Barta and Temple with polynomials for a quadratic-plus-quartic potential in a disc

(a) A particle in the unit disc, with ψ = 0 on the boundary, has H = −∇² + V with V = −12r² − 2r⁴ (ħ²/2m = 1). E₀ is its lowest energy. Enclose E₀.
(b) As in (a), with V = −12r² − 4r⁴.
(c) As in (a), with V = −12r² − 8r⁴.

Bounds are rounded outwards (lower ones down, upper ones up), the second level without V is rounded down, and energy variances are rounded up. Gaps and percentages come from the rounded numbers as printed.

(a) The ground state has no node, so work among radial states. Here ∇²ψ = ψ″ + ψ′/r, with weight r.

If ψ > 0 inside, Barta's inequality gives E₀ ≥ inf U, where U = Hψ/ψ.

For ψ = (1 − r²)(1 + r²/2) = 1 − r²/2 − r⁴/2, Hψ = 2 − 4r² + 4r⁴ + 7r⁶ + r⁸, and
  (1 − r)(1 + r)(2 + r²)(U − 3/2) = 1 − 13r²/2 + 19r⁴/2 + 14r⁶ + 2r⁸ = (r² − 1/4)²(119/8 + 15r² + 2r⁴) + 9/128 + 2r⁴ ≥ 0
so E₀ ≥ 3/2 = 1.5.

Without V the second level of this sector is j² > 30, with j the second zero of the Bessel function of order 0. As
  V + 14 = 14 − 12r² − 2r⁴ = (1 − r²)(14 + 2r²) ≥ 0
H's second level is E₁ ≥ 30 − 14 = 16 = ρ. If E₁ ≥ ρ, then (H − E₀)(H − ρ) ≥ 0, so a state of mean energy η < ρ and variance σ² gives Temple's bounds η − σ²/(ρ − η) ≤ E₀ ≤ η.

For ψ = 1 − 4r²/5 − r⁴/2 + 3r⁶/10, (H − 3)ψ = 1/5 − 8r²/5 − 17r⁴/10 + 67r⁶/10 − 13r⁸/5 − 3r¹⁰/5. Averaging over the normalized measure, ⟨rⁿ⟩ = 2/(n + 2). Then
  ‖ψ‖² = ⟨1 − 8r²/5 − 9r⁴/25 + 7r⁶/5 − 23r⁸/100 − 3r¹⁰/10 + 9r¹²/100⟩ = 1 − 4/5 − 3/25 + 7/20 − 23/500 − 1/20 + 9/700 = 607/1750
  (ψ, (H − 3)ψ) = ⟨1/5 − 44r²/25 − 13r⁴/25 + 223r⁶/25 − 759r⁸/100 − 119r¹⁰/50 + 379r¹²/100 − 12r¹⁴/25 − 9r¹⁶/50⟩ = 1/5 − 22/25 − 13/75 + 223/100 − 759/500 − 119/300 + 379/700 − 3/50 − 1/50 = −67/875
  ‖(H − 3)ψ‖² = ⟨1/25 − 16r²/25 + 47r⁴/25 + 203r⁶/25 − 1959r⁸/100 − 147r¹⁰/10 + 1113r¹²/20 − 164r¹⁴/5 − 32r¹⁶/25 + 78r¹⁸/25 + 9r²⁰/25⟩ = 1/25 − 8/25 + 47/75 + 203/100 − 1959/500 − 49/20 + 159/20 − 41/10 − 32/225 + 39/125 + 9/275 = 757/12375
so η = 3 + (−67/875)/(607/1750) = 1687/607 and σ² = (757/12375)/(607/1750) − (134/607)² < 0.128. Thus E₀ ≥ 1687/607 − 0.128/(16 − 1687/607) > 2.7695.

So 2.7695 ≤ E₀ ≤ 2.7793, a gap of 0.16% of the kinetic energy (6.03). Numerically (uncertified) E₀ ≈ 2.77593. On the same scale the lower bounds 1.5000 and 2.7695 miss it by 21% and 0.11%, and the upper by 0.056%.

(b) For ψ = (1 − r²)(1 + r²/2) = 1 − r²/2 − r⁴/2, Hψ = 2 − 4r² + 2r⁴ + 8r⁶ + 2r⁸, and
  (1 − r)(1 + r)(2 + r²)(U − 7/5) = 6/5 − 33r²/5 + 27r⁴/5 + 16r⁶ + 4r⁸ = (r² − 1/4)²(263/20 + 18r² + 4r⁴) + (r² − 23/40)² + 19/400 ≥ 0
so E₀ ≥ 7/5 = 1.4.

For ψ = (1 − r²)(1 + 2r²/5 − 2r⁴/5) = 1 − 3r²/5 − 4r⁴/5 + 2r⁶/5, Hψ = 12/5 + 4r²/5 − 56r⁴/5 + 12r⁶ − 8r⁸/5 − 8r¹⁰/5, and
  (1 − r)(1 + r)(5 + 2r² − 2r⁴)(U − 12/5) = 56r²/5 − 232r⁴/5 + 276r⁶/5 − 8r⁸ − 8r¹⁰ = r²(r² − 1/2)²[(1 − r²)(24 + 8r²) + 16] + (6/5)r²(1 − r²)² ≥ 0
so E₀ ≥ 12/5 = 2.4.

As
  V + 16 = 16 − 12r² − 4r⁴ = (1 − r²)(16 + 4r²) ≥ 0
H's second level is E₁ ≥ 30 − 16 = 14 = ρ.

For ψ = 1 − r²/2 − r⁴ + r⁶/2, (H − 3)ψ = −1 + 11r²/2 − 13r⁴ + 25r⁶/2 − 2r⁸ − 2r¹⁰. Averaging over the normalized measure, ⟨rⁿ⟩ = 2/(n + 2). Then
  ‖ψ‖² = ⟨1 − r² − 7r⁴/4 + 2r⁶ + r⁸/2 − r¹⁰ + r¹²/4⟩ = 1 − 1/2 − 7/12 + 1/2 + 1/10 − 1/6 + 1/28 = 27/70
  (ψ, (H − 3)ψ) = ⟨−1 + 6r² − 59r⁴/4 + 13r⁶ + 15r⁸/2 − 20r¹⁰ + 37r¹²/4 + r¹⁴ − r¹⁶⟩ = −1 + 3 − 59/12 + 13/4 + 3/2 − 10/3 + 37/28 + 1/8 − 1/9 = −83/504
  ‖(H − 3)ψ‖² = ⟨1 − 11r² + 225r⁴/4 − 168r⁶ + 621r⁸/2 − 343r¹⁰ + 745r¹²/4 + 2r¹⁴ − 46r¹⁶ + 8r¹⁸ + 4r²⁰⟩ = 1 − 11/2 + 75/4 − 42 + 621/10 − 343/6 + 745/28 + 1/4 − 46/9 + 4/5 + 4/11 = 1289/13860
so η = 3 + (−83/504)/(27/70) = 2501/972 and σ² = (1289/13860)/(27/70) − (415/972)² < 0.0589. Thus E₀ ≥ 2501/972 − 0.0589/(14 − 2501/972) > 2.5678.

So 2.5678 ≤ E₀ ≤ 2.5731, a gap of 0.087% of the kinetic energy (6.08). Numerically (uncertified) E₀ ≈ 2.57072. On the same scale the lower bounds 1.4000, 2.4000 and 2.5678 miss it by 19%, 2.8% and 0.048%, and the upper by 0.039%.

(c) For ψ = (1 − r²)(1 + r²/2) = 1 − r²/2 − r⁴/2, Hψ = 2 − 4r² − 2r⁴ + 10r⁶ + 4r⁸, and
  (1 − r)(1 + r)(2 + r²)(U − 1) = 2 − 7r² − 3r⁴ + 20r⁶ + 8r⁸ = (r² − 1/3)²(11 + 76r²/3 + 8r⁴) + 2(r² − 67/108)² + 47/5832 ≥ 0
so E₀ ≥ 1.

For ψ = (1 − r²)(1 + 11r²/20 − 9r⁴/20) = 1 − 9r²/20 − r⁴ + 9r⁶/20, Hψ = 9/5 + 4r² − 94r⁴/5 + 78r⁶/5 + 13r⁸/5 − 18r¹⁰/5, and
  (1 − r)(1 + r)(1 + r²)(20 − 9r²)(U − 9/5) = 481r²/5 − 340r⁴ + 1479r⁶/5 + 52r⁸ − 72r¹⁰ = r²(r² − 1/2)²[(1 − r²)(92 + 72r²) + 951/215] + (42436/215)r²(r² − 249/412)² ≥ 0
so E₀ ≥ 9/5 = 1.8.

As
  V + 20 = 20 − 12r² − 8r⁴ = (1 − r²)(20 + 8r²) ≥ 0
H's second level is E₁ ≥ 30 − 20 = 10 = ρ.

For ψ = 1 − r²/2 − r⁴ + r⁶/2, (H − 2)ψ = 5r² − 18r⁴ + 15r⁶ + 2r⁸ − 4r¹⁰. Averaging over the normalized measure, ⟨rⁿ⟩ = 2/(n + 2). Then
  ‖ψ‖² = ⟨1 − r² − 7r⁴/4 + 2r⁶ + r⁸/2 − r¹⁰ + r¹²/4⟩ = 1 − 1/2 − 7/12 + 1/2 + 1/10 − 1/6 + 1/28 = 27/70
  (ψ, (H − 2)ψ) = ⟨5r² − 41r⁴/2 + 19r⁶ + 15r⁸ − 29r¹⁰ + 15r¹²/2 + 5r¹⁴ − 2r¹⁶⟩ = 5/2 − 41/6 + 19/4 + 3 − 29/6 + 15/14 + 5/8 − 2/9 = 29/504
  ‖(H − 2)ψ‖² = ⟨25r⁴ − 180r⁶ + 474r⁸ − 520r¹⁰ + 113r¹² + 204r¹⁴ − 116r¹⁶ − 16r¹⁸ + 16r²⁰⟩ = 25/3 − 45 + 474/5 − 260/3 + 113/7 + 51/2 − 116/9 − 8/5 + 16/11 = 521/6930
so η = 2 + (29/504)/(27/70) = 2089/972 and σ² = (521/6930)/(27/70) − (145/972)² < 0.173. Thus E₀ ≥ 2089/972 − 0.173/(10 − 2089/972) > 2.1271.

So 2.1271 ≤ E₀ ≤ 2.1492, a gap of 0.36% of the kinetic energy (6.21). Numerically (uncertified) E₀ ≈ 2.14523. On the same scale the lower bounds 1.0000, 1.8000 and 2.1271 miss it by 18%, 5.6% and 0.29%, and the upper by 0.064%.